Entropy of a five-state model with exclusions on the square lattice

Each site of the infinite square lattice is in one of the states a, b, c, d, e. Nearest neighbours may not form the pairs ae, bd, be, cd, ce or ee, in either order. All allowed configurations have weight 1. Bound κ = lim Z^(1/N), where Z sums these weights on a rectangle of N sites with free boundaries. The entropy per site is ln κ.

Bounds are rounded outwards (lower ones down, upper ones up), and the gaps between them come from the printed numbers.

Let λₙ and μₙ be the growth factors of Z per row on an open strip and on a cylinder, with rows of n sites. Building Z column by column instead uses a matrix S that is symmetric, because the weights are mirror symmetric. Rayleigh's principle for S, with half of a strip as trial vector, gives κ^(n−m) ≥ λₙ/λₘ for odd m < n, and tr Sⁿ gives κⁿ ≤ μₙ for even n (Calkin–Wilf).

Each growth factor is the top eigenvalue of a transfer matrix T. Rows equivalent under spatial symmetry or exchanging b with c form one class, as do those joined by a slash, which continue alike. Entry (i, j) sums the weights of all rows of class j that can follow one of class i. Rows that are forbidden, or that nothing can follow, are left out.

Strip of 1, on a, b, d, e: T = [1 2 1 0; 1 2 0 0; 1 0 1 1; 0 0 1 0] has the characteristic factor x³ − 4x² + x + 5, so λ₁ ≈ 3.1987.
Strip of 2, on aa, ab, ad, bb/bc, dd, de: T = [1 4 2 4 1 0; 1 4 1 4 0 0; 1 2 2 0 1 1; 1 4 0 4 0 0; 1 0 2 0 1 2; 0 0 1 0 1 1] maps (49, 45, 21, 43, 12, 4) to (455, 422, 197, 401, 111, 37), so 111/12 ≤ λ₂ ≤ 197/21. Numerically, λ₂ ≈ 9.3448. Closing it changes nothing, so μ₂ = λ₂.
Strip of 3, on aaa, aab, aad, aba, abb/abc, ada, add, ade, bab/bac, bad, bbb/bbc/bcb, dad, ddd, dde, ded, ede: T = [1 4 2 2 8 1 2 0 4 4 8 1 1 0 0 0; 1 4 1 2 8 1 1 0 4 2 8 0 0 0 0 0; 1 2 2 2 4 1 2 1 0 2 0 1 1 1 0 0; 1 4 2 2 8 0 0 0 4 4 8 1 0 0 0 0; 1 4 1 2 8 0 0 0 4 2 8 0 0 0 0 0; 1 4 2 0 0 1 2 0 4 4 0 1 1 0 1 0; 1 2 2 0 0 1 2 1 0 2 0 1 1 1 1 0; 0 0 1 0 0 0 1 0 0 2 0 1 1 0 1 0; 1 4 0 2 8 1 0 0 4 0 8 0 0 0 0 0; 1 2 1 2 4 1 1 1 0 2 0 0 0 0 0 0; 1 4 0 2 8 0 0 0 4 0 8 0 0 0 0 0; 1 0 2 2 0 1 2 2 0 0 0 1 1 2 0 1; 1 0 2 0 0 1 2 2 0 0 0 1 1 2 1 1; 0 0 1 0 0 0 1 0 0 0 0 1 1 1 1 0; 0 0 0 0 0 1 2 2 0 0 0 0 1 2 0 1; 0 0 0 0 0 0 0 0 0 0 0 1 1 0 1 0], so λ₃ ≈ 28.057.
Cylinder of 3, on aaa, aab, aad, abb/abc, add, bbb/bbc, ddd, dde: T = [1 6 3 12 3 8 1 0; 1 6 2 12 1 8 0 0; 1 4 3 4 3 0 1 1; 1 6 1 12 0 8 0 0; 1 2 3 0 3 0 1 2; 1 6 0 12 0 8 0 0; 1 0 3 0 3 0 1 3; 0 0 1 0 2 0 1 2] maps (278, 270, 106, 264, 48, 260, 29, 9) to (7637, 7406, 2914, 7252, 1327, 7146, 796, 249), so 7406/270 ≤ μ₃ ≤ 249/9. Numerically, μ₃ ≈ 27.466.
Cylinder of 4, on aaaa, aaab, aaad, aabb/aabc, aadd, abab/abac, abad, abbb/abbc/abcb, adad, addd, aded, bbbb/bbbc/bbcc/bcbc, dddd, ddde, dede: T = [1 8 4 16 4 8 8 32 2 4 0 16 1 0 0; 1 8 3 16 2 8 6 32 1 1 0 16 0 0 0; 1 6 4 8 4 4 6 8 2 4 1 0 1 1 0; 1 8 2 16 1 8 4 32 0 0 0 16 0 0 0; 1 4 4 4 4 0 4 0 2 4 2 0 1 2 0; 1 8 2 16 0 8 4 32 1 0 0 16 0 0 0; 1 6 3 8 2 4 6 8 1 1 1 0 0 0 0; 1 8 1 16 0 8 2 32 0 0 0 16 0 0 0; 1 4 4 0 4 4 4 0 2 4 2 0 1 2 1; 1 2 4 0 4 0 2 0 2 4 3 0 1 3 1; 0 0 1 0 2 0 2 0 1 3 2 0 1 2 1; 1 8 0 16 0 8 0 32 0 0 0 16 0 0 0; 1 0 4 0 4 0 0 0 2 4 4 0 1 4 2; 0 0 1 0 2 0 0 0 1 3 2 0 1 3 1; 0 0 0 0 0 0 0 0 1 2 2 0 1 2 1], so μ₄ ≈ 82.661.

Each eigenvalue lies between a Rayleigh quotient and the largest ratio (Tv)ᵢ/vᵢ of a positive vector (Collatz–Wielandt), and what follows uses those enclosures unrounded, or the exact values. The table takes the best m, and gives the least gap so far in ln κ over the entropy, Δ ≈ 1.10 per site. The times at n = 3 and 5 include finding μₙ.
n | m | κ ≥ | κ ≤ | gap/Δ | time
2 | 1 | 2.9214 | 3.0570 | 4.1% | <0.01 s
3 | 1 | 2.9616 | – | 2.9% | 0.01 s
4 | 3 | 3.0123 | 3.0153 | 0.090% | 0.02 s
5 | 3 | 3.0133 | – | 0.060% | 0.07 s
6 | 5 | 3.01476 | 3.01487 | 0.0033% | 0.5 s
7 | 5 | 3.014801 | – | 0.0021% | 0.5 s
8 | 7 | 3.0148544 | 3.0148585 | 0.00012% | 14 s

The trial vector may also weight the states a, b, c, d, e along each side of the strip: (2, 2, 2, 1, 0) lifts √(λ₃/λ₁) from 2.9616 to 3.0138, and (2, 3, 1, 1, 0) lifts √(λ₅/λ₃) from 3.013386 to 3.014836.

Altogether 1.1035515 ≤ ln κ ≤ 1.1035529. With activities exp(∓0.005) for state a, μ₈ gives κ ≤ 3.0096601 and κ ≤ 3.0200845. By convexity, with κ ≥ 3.0148544, its share ρ of the sites obeys 0.3448 ≤ ρ ≤ 0.3467.